Choosing N-representability conditions beyond P, Q and G: the valence electrons of the germyl radical with its Ge–H4 bond stretched to 2.10 Å

The germyl radical (GeH₃, SMILES [GeH3]), with its Ge–H4 bond stretched from 1.54 to 2.10 Å. Bond lengths in Å: Ge–H2, Ge–H3 1.54. We keep 7 electrons in 7 localized ROHF/def2-SVP orbitals of the doublet, and freeze the other 28. Filled in the mean field: 1 = σ(Ge–H2), 2 = σ(Ge–H3), 3 = σ(Ge–H4). Half filled: 4 = sp(Ge). Empty: 5 = σ*(Ge–H4), 6 = σ*(Ge–H2), 7 = σ*(Ge–H3).

H = Σ h_pq E_pq + ½ Σ (pq|rs)(E_pq E_rs − δ_qr E_ps), where E_pq = a_p†a_q + b_p†b_q, and a and b annihilate up and down electrons. Our bounds are for this finite model, defined by these rounded integrals, with h_pq = h_qp, (pq|rs) = (qp|rs) = (rs|pq) and all others zero. Repulsion integrals under 15 were replaced by their mean field. All energies are in millihartree.
h11 = −2429, h22 = −2429, h33 = −2101, h44 = −2015, h55 = −1857, h66 = −1815, h77 = −1815, h12 = −94, h13 = −65, h14 = 8, h15 = −63, h16 = −95, h17 = −81, h23 = −65, h24 = 8, h25 = −63, h26 = −81, h27 = −95, h34 = −65, h35 = −180, h36 = −63, h37 = −63, h45 = 22, h46 = −42, h47 = −42, h56 = −38, h57 = −38, h67 = −55
(11|11) = 555, (11|22) = 268, (11|33) = 241, (11|44) = 296, (11|55) = 274, (11|66) = 468, (11|77) = 289, (22|22) = 555, (22|33) = 241, (22|44) = 296, (22|55) = 274, (22|66) = 289, (22|77) = 468, (33|33) = 455, (33|44) = 270, (33|55) = 401, (33|66) = 256, (33|77) = 256, (44|44) = 390, (44|55) = 293, (44|66) = 305, (44|77) = 305, (55|55) = 395, (55|66) = 279, (55|77) = 279, (66|66) = 440, (66|77) = 296, (77|77) = 440
(14|14) = 28, (15|15) = 18, (16|16) = 106, (17|17) = 19, (24|24) = 28, (25|25) = 18, (26|26) = 19, (27|27) = 106, (34|34) = 30, (35|35) = 107, (36|36) = 15, (37|37) = 15, (45|45) = 33, (46|46) = 30, (47|47) = 30, (56|56) = 16, (57|57) = 16, (67|67) = 17
(11|14) = −39, (11|16) = −69, (11|26) = 41, (11|27) = 37, (11|34) = 15, (11|35) = 49, (11|36) = 39, (11|45) = −22, (11|46) = 56, (11|47) = −20, (11|67) = 20, (22|16) = 37, (22|17) = 41, (22|24) = −39, (22|27) = −69, (22|34) = 15, (22|35) = 49, (22|37) = 39, (22|45) = −22, (22|46) = −20, (22|47) = 56, (22|67) = 20, (33|15) = 32, (33|16) = 29, (33|25) = 32, (33|27) = 29, (33|34) = −33, (33|35) = −56, (33|45) = 52, (33|56) = 18, (33|57) = 18, (44|14) = 31, (44|16) = 32, (44|24) = 31, (44|27) = 32, (44|34) = 39, (44|35) = 41, (44|45) = −16, (55|15) = 18, (55|16) = 34, (55|25) = 18, (55|27) = 34, (55|34) = −22, (55|35) = −40, (55|45) = 29, (66|14) = −29, (66|16) = −61, (66|26) = 25, (66|27) = 36, (66|34) = 19, (66|35) = 49, (66|36) = 26, (66|46) = 35, (77|16) = 36, (77|17) = 25, (77|24) = −29, (77|27) = −61, (77|34) = 19, (77|35) = 49, (77|37) = 26, (77|47) = 35
(13|16) = 15, (14|16) = 35, (16|46) = −24, (23|27) = 15, (24|27) = 35, (27|47) = −24, (34|35) = 40, (35|45) = −27

How cheaply can we bound the energy E of the lowest doublet to within 1? The variational 2-RDM (two-electron reduced density matrix) lower bound, or bootstrap, is a semidefinite program. Its unknowns are the one- and two-body moments (expectation values), and it minimizes ⟨H⟩ under conditions that the true state meets. The moments that it finds, the minimizer, need not be those of any state. They can be taken real, and averaged over spin rotations. For an open shell, averaging over rotations makes the program smaller but the bound weaker. We start with the sum rules ⟨N⟩ = 7, ⟨E_pq N⟩ = 7⟨E_pq⟩ and ⟨S²⟩ = ¾, and with ⟨O†O⟩ ≥ 0 for every O that removes two electrons (the P condition), adds two (Q) or moves one (G). At each step we try further conditions, going on to larger ones, up to a limit, if none gains much. We shortlist them by their results, and from that list keep the cheapest that meets the target, or else the cheapest that gains at least two thirds as much as the best.

For orbital 1, say, α1 = a1†a1, β1 = b1†b1, α1′ = 1 − α1, n1 = E11, m1 = 2 − n1, q1 = n1 − 1, S1 is its spin, and s1 and d1 project on single and double occupation. A configuration lists the number of electrons in each orbital. The upper bound comes from a truncated configuration-interaction (CI) trial state, here multireference CISD (up to two electrons moved from 2221000 or 2201200), at −9777.46. Its main configurations, with their weights rounded down, are 2221000 93.9%, 2201200 2.7%, 0221020 0.74%, 2021002 0.74%, 2202100 0.69%, 2210200 0.25%. We build several such states with the help of full CI, which is affordable here, and pick one with a small error. Full CI also guides the search, by showing how much is left to gain. Numbers are computed in floating point unless they are called proved. Proved bounds are rounded outwards. Unproved energies and gains can be off by 1 in their last digit, as we round them so that they add up. Working uses the printed numbers, an expectation value given without working uses the unrounded moments, and a 0 may be a small number rounded.

Step 1. P, Q and G give −9785.71, which leaves a gap of 8.25. We show a few of the moments, rounded, in units of 10⁻⁴. We mostly pick ones that differ a lot from the trial state's, or that a test below depends on.
moment | meaning | trial state | minimizer
m3n5 | holes in σ(Ge–H4) times electrons in σ*(Ge–H4) | 1354 | 1611
n5n6 | electrons in σ*(Ge–H4) times electrons in σ*(Ge–H2) | 13 | 337
n5n7 | electrons in σ*(Ge–H4) times electrons in σ*(Ge–H3) | 13 | 337
n6n7 | electrons in σ*(Ge–H2) times electrons in σ*(Ge–H3) | 0 | 259
q4n5 | excess electrons in sp(Ge) times electrons in σ*(Ge–H4) | 19 | −127
E61² | a pair from σ(Ge–H2) to σ*(Ge–H2) | −1722 | −2000
E72² | a pair from σ(Ge–H3) to σ*(Ge–H3) | −1722 | −2000
Against the trial state, the minimizer changes the terms of H that move no electrons by +17.9. Among the others, it saves most on moving a pair from σ(Ge–H2) to σ*(Ge–H2) (−2.9), then a pair from σ(Ge–H3) to σ*(Ge–H3) (−2.9), then an electron from sp(Ge) to σ*(Ge–H4) (−1.9).

Erdahl's T1 condition is ⟨O†O + OO†⟩ ≥ 0 for any sum O of products of three annihilators. The three-body terms cancel. T2 is like T1, but for products of a creator followed by two annihilators. The negative eigenvalues of the whole T1 matrix, over spin orbitals, add up to −3497 in those units, with most weight on products of the orbitals 345 (7%), 136 (6%), 237 (6%) and 445 (5%). Those of T2 add up to −13757, led by 5†35 (3%), 5†16 (2%), 5†27 (2%) and 5†45 (2%).

To find the numbered tests, we scan thousands of simple inequalities at the minimizer, and pick a few that it breaks, favouring short ones with a large estimated gain. For contrast, we sometimes add one that it meets.

(1) X = β4 + α5 − α3′ takes integer values, so X(X − 1) ≥ 0.
⟨½X(X − 1)⟩ = ⟨α3′ − α3′β4 − α3′α5 + β4α5⟩ = 460 − 245 − 404 + 164 = −25, which is impossible. The trial state gives 9.9.

Braces limit O to some orbitals. Three sets in braces give the orbitals for each of O's three factors. Doublet or quartet limits O to that spin. We can ask that a few orbitals have a positive reduced density matrix, with only the electron numbers and spins that the other orbitals can complete. Its higher moments are new unknowns, shared with any other condition on those orbitals.
A condition's cost is its number of Lagrange multipliers: one for an equation or inequality, and r(r + 1)/2 for each spin block with r rows, which makes 3724 for P, Q and G. Its least eigenvalue is that of its matrix at the current minimizer, in the moments' units, with a row for each distinct product of operators. Its gain is the rise in the bound when we add it and solve again. A density matrix has a row for each allowed state. Higher moments are chosen to make the least eigenvalue as large as possible, even where kept conditions share them.
To search for good orbitals for a type of condition, we estimate the gains of many choices, solve with up to three of the most promising, and list the best. Other candidates may just take the orbitals of a numbered test. In all we solve with 27 conditions, and list 11.
condition | cost | least eigenvalue | gain
density matrix of {4,5} | 15 | −23 | 0.12
T1 on {3,4,5} | 37 | −81 | 0.32
doublet T1 on {5}{1,3,4}{1,3,5} | 66 | −90 | 0.45
(1) for every choice of orbitals | 105 | – | 0.15
density matrix of {3,4,5} | 105 | −11 | 0.52
T1 on {1,3,4,5} | 220 | −103 | 0.77
quartet T2 on {1,4,6,7}†{1,6,7}{2,6,7} | 300 | −27 | 0.48
density matrices of {3,4,5}, {4,5,6} and {4,5,7} | 315 | −11 | 0.86
density matrices of all pairs | 315 | −23 | 0.27
T2 on {1,3,5,7}†{3,4,5}{3,4,5} | 744 | −125 | 0.74
T1 on {3,4}{4,5}{1,2,3,5,6,7} | 757 | −135 | 1.53
We keep T1 on {3,4}{4,5}{1,2,3,5,6,7}, and the gap falls to 6.72.

Step 2.
moment | meaning | trial state | minimizer
s4 | sp(Ge) singly occupied | 9849 | 9684
m1n6 | holes in σ(Ge–H2) times electrons in σ*(Ge–H2) | 358 | 519
m1n7 | holes in σ(Ge–H2) times electrons in σ*(Ge–H3) | 7 | 178
n6n7 | electrons in σ*(Ge–H2) times electrons in σ*(Ge–H3) | 0 | 204
E61² | a pair from σ(Ge–H2) to σ*(Ge–H2) | −1722 | −1949

The negative eigenvalues of T1 add up to −1991, led by 146 (6%), 247 (6%), 126 (5%) and 127 (5%). Those of T2 add up to −8156, led by 6†16 (2%), 7†27 (2%), 6†27 (2%) and 7†16 (2%).

(2) This tests the amplitude for moving an electron from σ*(Ge–H2) to σ*(Ge–H3) with the T1 operators u = a1a2b6, v = a1a2b7 and w = a1a4b6, writing (u,v) for ⟨u†v + vu†⟩.
(u,u) = ⟨α1α2β6 + α1′α2′β6′⟩ = ⟨β6 + α1′α2′ − α1′β6 − α2′β6⟩ = 136 + 42 − 130 − 45 = 3
(v,v) = ⟨α1α2β7 + α1′α2′β7′⟩ = ⟨β7 + α1′α2′ − α1′β7 − α2′β7⟩ = 136 + 42 − 45 − 130 = 3
(w,w) = ⟨α1α4β6 + α1′α4′β6′⟩ = ⟨α1′ − α1′α4 − α1′β6 + α4β6⟩ = 155 − 85 − 130 + 54 = −6, which is already impossible
(u,v) = ⟨b7†b6 − b7†b6α1′ − b7†b6α2′⟩ = 6 − 9 − 9 = −12
(u,w) = ⟨−a4†a2α1′ + a4†a2β6⟩ = −(−13) + (−4) = 9
(v,w) = ⟨a4†b6†b7a2⟩ = 8
For O = u + v − w, (O,O) = 3 + 3 + (−6) + 2(−12) − 2(9) − 2(8) = −58, which is impossible. The trial state gives 19.3. Mixing in 58/77.3 ≈ 75% of the trial state would repair it, so alone it can close at most that much of the gap.

T2′ extends T2 by letting each of its two squares add its own single annihilators, on any of the same orbitals, to O. A triangle inequality says that the probabilities of an occupation pattern on three spin orbitals and of its opposite have a nonnegative sum.
We solve with 26 conditions, and list 12. From a long list like this one we also drop some at random, but never the best of all.
condition | cost | least eigenvalue | gain
(2) alone | 1 | – | 0.09
(2) with any coefficients | 6 | −19 | 0.09
density matrix of {4,6,7} | 105 | −2.9 | 0.45
density matrices of {1,4,7}, {2,4,7} and {4,6,7} | 315 | −2.9 | 0.70
density matrices of {3,4,5}, {4,5,6} and {4,5,7} | 315 | −2.0 | 0.28
quartet T2 on {1,2,3,4,6}†{1,6}{2,3,4,6} | 630 | −38 | 0.89
all triangle inequalities | 728 | −7.3 | 0.05
doublet T1 on {6,7}{1,2,3}{2,3,4,5} | 820 | −39 | 0.83
T1 on {1,2,4,6,7} | 875 | −48 | 0.90
density matrix of {2,4,6,7} | 943 | −1.3 | 1.03
density matrices of {1,2,6,7} and {2,4,6,7} | 1886 | −1.3 | 1.33
T2′ on {1,2,6,7}†{6,7}{1,2,4} | 2011 | −38 | 0.91
We keep quartet T2 on {1,2,3,4,6}†{1,6}{2,3,4,6}, and the gap falls to 5.83.

Step 3.
moment | meaning | trial state | minimizer
s4 | sp(Ge) singly occupied | 9849 | 9694
n6n7 | electrons in σ*(Ge–H2) times electrons in σ*(Ge–H3) | 0 | 203
S4·S6 | spin correlation of sp(Ge) and σ*(Ge–H2) | 0 | 9
S5·S6 | spin correlation of σ*(Ge–H4) and σ*(Ge–H2) | −1 | 14
E61² | a pair from σ(Ge–H2) to σ*(Ge–H2) | −1722 | −1943

The negative eigenvalues of T1 add up to −1696, led by 247 (8%), 127 (6%), 146 (6%) and 237 (5%).

(3) While σ*(Ge–H2) holds one electron, the other orbitals have spin 0 or 1, to make ½ in all. Then S6·S = ½(S² + S6² − (S − S6)²) is ¾ or −¼. So S6·S ≤ ¾ s6.
⟨S6·S⟩ = ⟨¾ s6 + S1·S6 + S2·S6 + S3·S6 + S4·S6 + S5·S6 + S6·S7⟩ = ¾(31) + 3 + 0 + 4 + 9 + 14 + 3 ≈ 56
⟨¾ s6 − S6·S⟩ = ¾(31) − 56 ≈ −33, which is impossible. The trial state gives 1.

We solve with 10 conditions, and list 5.
condition | cost | least eigenvalue | gain
(3) alone | 1 | – | 0.09
(3) for every choice of orbitals | 7 | – | 0.20
T1 on {2,3,4,5,7} | 875 | −36 | 0.81
density matrix of {1,2,4,7} | 943 | −1.0 | 0.87
doublet T1 on {2,3,4,5}{1,3,4,5,7}{2,3,4,5,7} | 2080 | −42 | 1.56
We keep doublet T1 on {2,3,4,5}{1,3,4,5,7}{2,3,4,5,7}, and the gap falls to 4.27.

Step 4.
moment | meaning | trial state | minimizer
d6 | σ*(Ge–H2) doubly occupied | 87 | 114
s4 | sp(Ge) singly occupied | 9849 | 9748
n6n7 | electrons in σ*(Ge–H2) times electrons in σ*(Ge–H3) | 0 | 151
S4·S6 | spin correlation of sp(Ge) and σ*(Ge–H2) | 0 | 18
E61² | a pair from σ(Ge–H2) to σ*(Ge–H2) | −1722 | −1892
Against the trial state, the minimizer changes the terms of H that move no electrons by +11.1. Among the others, it saves most on moving a pair from σ(Ge–H2) to σ*(Ge–H2) (−1.8), then a pair from σ(Ge–H3) to σ*(Ge–H3) (−1.7), then an electron from sp(Ge) to σ*(Ge–H4) (−1.0).

The negative eigenvalues of T1 add up to −946, led by 126 (9%), 146 (8%), 136 (7%) and 267 (6%). Those of T2 add up to −3763, led by 6†27 (3%), 7†16 (3%), 5†16 (3%) and 5†35 (3%).

(4) The spin of sp(Ge) can couple to σ*(Ge–H2) only while that holds one electron, and S4·S6 is −¾ in a singlet and ¼ in a triplet. So S4·S6 ≤ ¼ s6.
⟨¼ s6 − S4·S6⟩ = ¼(28) − 18 = −11, which is impossible. The trial state gives 4.9. So alone it can close at most 11/15.9 ≈ 69% of the gap.

We solve with 17 conditions, and list 10.
condition | cost | least eigenvalue | gain
(4) alone | 1 | – | 0.02
density matrix of {4,6,7} | 105 | −3.5 | 0.21
density matrices of {1,4,6}, {2,4,6} and {4,6,7} | 315 | −3.5 | 0.30
all triangle inequalities | 728 | −3.5 | 0.01
T1 on {1,2,4,6,7} | 875 | −27 | 0.34
density matrix of {1,2,4,7} | 943 | −0.47 | 0.43
density matrices of {1,4,6,7} and {2,4,6,7} | 1886 | −1.1 | 0.73
T1 on {1,2,3,4,6,7} | 2695 | −30 | 0.77
T1 on {1,2,3,4}{2,5,6,7}{1,2,3,4,5,7} | 4839 | −38 | 1.07
T2 on {1,2,6,7}†{1,2,6,7}{1,4,6,7} | 5098 | −41 | 0.48
We keep the density matrices of {1,4,6,7} and {2,4,6,7}, and the gap falls to 3.54.

Step 5.
moment | meaning | trial state | minimizer
d6 | σ*(Ge–H2) doubly occupied | 87 | 106
s4 | sp(Ge) singly occupied | 9849 | 9767
m1n5 | holes in σ(Ge–H2) times electrons in σ*(Ge–H4) | 27 | 151
S5·S6 | spin correlation of σ*(Ge–H4) and σ*(Ge–H2) | −1 | 18
E61² | a pair from σ(Ge–H2) to σ*(Ge–H2) | −1722 | −1860

The negative eigenvalues of T1 add up to −529, led by 156 (10%), 136 (9%), 146 (9%) and 345 (7%). Those of T2 add up to −2132, led by 5†35 (5%), 5†16 (5%), 6†35 (4%) and 6†56 (4%).

(5) The spin of σ*(Ge–H4) can couple to σ*(Ge–H2) only while that holds one electron. So S5·S6 ≤ ¼ s6.
⟨¼ s6 − S5·S6⟩ = ¼(31) − 18 = −10.25, which is impossible. The trial state gives 5.7. So alone it can close at most 10.25/15.95 ≈ 64% of the gap.

We solve with 8 conditions, and list 6.
condition | cost | least eigenvalue | gain
(5) alone | 1 | – | 0.02
density matrices of all pairs | 315 | −6.8 | 0.04
density matrix of {1,3,5,6} | 943 | −0.66 | 0.35
quartet T2 on {1,2,3,5,6}†{1,4,5,6}{3,4,5,6} | 1275 | −20 | 0.18
T1 on {1,2,3,4}{2,5,6,7}{1,2,3,4,5,7} | 4839 | −27 | 0.63
doublet T1 | 6328 | −31 | 1.15
We keep doublet T1, and the gap falls to 2.39.

Step 6.
moment | meaning | trial state | minimizer
m3 | holes in σ(Ge–H4) | 760 | 837
s4 | sp(Ge) singly occupied | 9849 | 9783
m2n5 | holes in σ(Ge–H3) times electrons in σ*(Ge–H4) | 27 | 103
E61² | a pair from σ(Ge–H2) to σ*(Ge–H2) | −1722 | −1837
E72² | a pair from σ(Ge–H3) to σ*(Ge–H3) | −1722 | −1839

The negative eigenvalues of T1 add up to −3, led by 345 (66%), 267 (9%), 167 (7%) and 247 (6%). Those of T2 add up to −460, led by 5†35 (8%), 7†27 (6%), 5†45 (5%) and 6†16 (4%).

We solve with 10 conditions, and list 7.
condition | cost | least eigenvalue | gain
density matrices of {1,2,3}, {1,2,4}, {1,2,5} and {2,3,5} | 420 | −0.27 | 0.02
density matrix of {2,3,4,5} | 943 | −0.25 | 0.21
T1 on {1,2,3,4,5,6} | 2695 | −0.02 | 0.00
quartet T2 on {1,2,3,4,5,7} | 4095 | −7.9 | 0.16
all of T1 | 6958 | −0.57 | 0.01
quartet T2 | 10878 | −8.8 | 0.24
T2′ on {1,2,3,4,5,7} | 30201 | −38 | 0.89
We keep T2′ on {1,2,3,4,5,7}, and the gap falls to 1.50.

Step 7. The unit is now 10⁻⁵.
moment | meaning | trial state | minimizer
m3 | holes in σ(Ge–H4) | 7596 | 8084
n5 | electrons in σ*(Ge–H4) | 7235 | 7707
s4 | sp(Ge) singly occupied | 98487 | 98160
E61² | a pair from σ(Ge–H2) to σ*(Ge–H2) | −17223 | −18121
E72² | a pair from σ(Ge–H3) to σ*(Ge–H3) | −17223 | −18029
Against the trial state, the minimizer changes the terms of H that move no electrons by +4.85. Among the others, it saves most on moving a pair from σ(Ge–H2) to σ*(Ge–H2) (−0.95), then a pair from σ(Ge–H3) to σ*(Ge–H3) (−0.85), then an electron from sp(Ge) to σ*(Ge–H4) (−0.53).

The whole T1 matrix has hardly any negative part. The negative eigenvalues of T2 add up to −992, led by 6†16 (13%), 6†66 (4%), 1†16 (4%) and 1†14 (4%).

(6) Let T = S6 + S7, the spin of σ*(Ge–H2) and σ*(Ge–H3), and R = S − T. They must couple to spin ½, so T·S = ½(S² + T² − R²) is 0 if T² = 0, and otherwise has these ranges: T² = ¾, −¼ to ¾; T² = 2, −½ to 1. So T² − T·S ≥ 0.
⟨T·R⟩ = ⟨S1·S6 + S2·S6 + S3·S6 + S4·S6 + S5·S6 + S1·S7 + S2·S7 + S3·S7 + S4·S7 + S5·S7⟩ = 2 + (−1) + 8 + (−10) + 2 + (−1) + 2 + 4 + (−6) + (−5) = −5
With T·S = T² + T·R, ⟨T² − T·S⟩ = ⟨−T·R⟩ = 5, so it holds. The trial state gives 20.8.

We solve with 7 conditions, and list 6.
condition | cost | least eigenvalue | gain
(6) alone | 1 | – | 0.00
density matrices of {1,2,3}, {1,2,4}, {1,2,5} and {1,2,6} | 420 | 0.84 | 0.00
density matrix of {1,4,5,6} | 943 | −1.0 | 0.07
all of T1 | 6958 | 0 | 0.00
quartet T2 | 10878 | −20 | 0.04
all of T2 | 69874 | −110 | 0.26
We keep all of T2, and the gap falls to 1.24.

We stop here, as the conditions have grown too costly.

These seven additions cost 111756, and fall short of the target. Leaving out each addition in turn would lose 0.00, 0.00, 0.00, 0.00, 0.05, 0.24 and 0.26. For comparison, P, Q and G would leave 2.63 with all of T1 at a cost of 6958, or 0.95 with all of T2′ at a cost of 74781.

For the member of the multiplet with Sz = S, which S₊ annihilates, instead of the average over rotations, P, Q and G alone would cost 10675 and leave an energy gap of 4.19.

For the conditions that we kept, the Lagrange multipliers write H as a constant plus terms with nonnegative expectation values (a sum-of-squares certificate, too long to print). Rounding them and the trial state, checking in exact arithmetic and rounding the result outwards proves −9778.70 ≤ E ≤ −9777.45.
Evaluating the certificate in the trial state shows where the remaining gap is, rounded so as to add up: 0.09 in P, 0.12 in Q, 0.11 in G, 0.02 in the density matrices of {1,4,6,7} and {2,4,6,7}, 0.10 in doublet T1, 0.34 in T2′ on {1,2,3,4,5,7} and 0.46 in all of T2. The other conditions have under 0.01 each. Full CI gives −9778.16, so 0.70 of the gap is the trial state's own error.